The mixture A₄B₄ in a two-dimensional trap, with Coulomb forces

Four bosons A of mass 4 and four bosons B of mass 3 move in ℝ², each with p²/2m + ½mx² (ħ = ω = 1). A pair at distance r has V = 2.25/r for AA, V = 0.75/r for AB and V = 0.25/r for BB. E is the ground-state energy.

Bounds, including those on the pairs' levels, are rounded outwards (lower ones down, upper ones up). The gap and its percentage come from the printed numbers.

The total mass is 16 + 12 = 28. Post's identity makes H − 1 a sum of pair terms ½wp² + ½kr² + V, with k = mm′/28 and w = (m + m′)²/(28mm′). Bazley's projection certifies their levels.
pair | number | k | w | √(wk) | first order | level ≥
AA | 6 | 4/7 | 1/7 | 0.2857 | 0.2857 + 5.6399 | 2.3830
AB | 16 | 3/7 | 7/48 | 0.2500 | 0.2500 + 1.7405 | 1.1466
BB | 6 | 9/28 | 1/7 | 0.2143 | 0.2143 + 0.5427 | 0.5856
So E ≥ 1 + 6 × 2.3830 + 16 × 1.1466 + 6 × 0.5856 = 37.1572.

The internal kinetic energy of A₄ and B₄ can be reshared, since any normalized mix of pᵢ − P/N, pⱼ − P′/N′ and two species' relative momentum is conjugate to r, with P and P′ their total momenta. A share s from N bosons of total mass M gives like pairs w = 4s/M, and n unlike pairs √w = Σ√(s(N − 1)²/Mn) + √((M + M′)²/28MM′n). A gives 0.58 (was 4/7) to AA and 0.42 (was 3/7) to AB; B gives 0.6 (was 4/7) to AB and 0.4 (was 3/7) to BB (0.52 s to optimize).
pair | w, rounded down | √(wk) | first order | level ≥
AA | 0.58 × 1/4 ≥ 0.14500 | 0.2878 | 0.2878 + 5.6190 | 2.3848
AB | [√(0.42 × 9/256) + √(0.6 × 3/64) + √(7/768)]² ≥ 0.14798 | 0.2518 | 0.2518 + 1.7342 | 1.1481
BB | 0.4 × 1/3 ≥ 0.13333 | 0.2070 | 0.2070 + 0.5521 | 0.5799
Now E ≥ 1 + 6 × 2.3848 + 16 × 1.1481 + 6 × 0.5799 = 37.1578.

From above take exp(−½Σar²), with a = −0.007 for AA, 0.15 for AB and 0.18 for BB. A pair has ⟨r²⟩ = R and ⟨1/r⟩ = √(π/R), where R is its resistance in a network of conductances a. Modes within A have stiffness −4 × 0.007 + 4 × 0.15 = 0.572 and within B have stiffness 4 × 0.15 + 4 × 0.18 = 1.32. Energies are rounded up.
pair | R | (1/2)a(1/m + 1/m′) | (1/2)kR | ⟨V⟩ | all such pairs
AA | 2/0.572 ≈ 3.496503 | −0.0017 | 0.9991 | 2.1328 | 18.7812
AB | (3/4)/0.572 + (3/4)/1.32 + 1/2.400 ≈ 2.29604 | 0.0438 | 0.4921 | 0.8773 | 22.6112
BB | 2/1.32 ≈ 1.5152 | 0.0600 | 0.2436 | 0.3600 | 3.9816
With the centre of mass, E ≤ 46.3740.

So 37.1578 ≤ E ≤ 46.3740. The gap 9.2162 is 32% of the trial state's Σ|⟨V⟩| = 29.0, and resharing gained little. Gaussians of the unrounded widths overshoot the reshared levels by totals of 4.6070 for AA, 4.0564 for AB and 0.4062 for BB, leaving 0.1466 for the trial state's extra kinetic energy and rounding.

Scaling every V gives:
V for AB | A's share to AB | Post | reshared | upper
0.15/r | 0.4 | 17.051 | 17.055 | 18.612
3/r | 0.43 | 83.143 | 83.143 | 112.970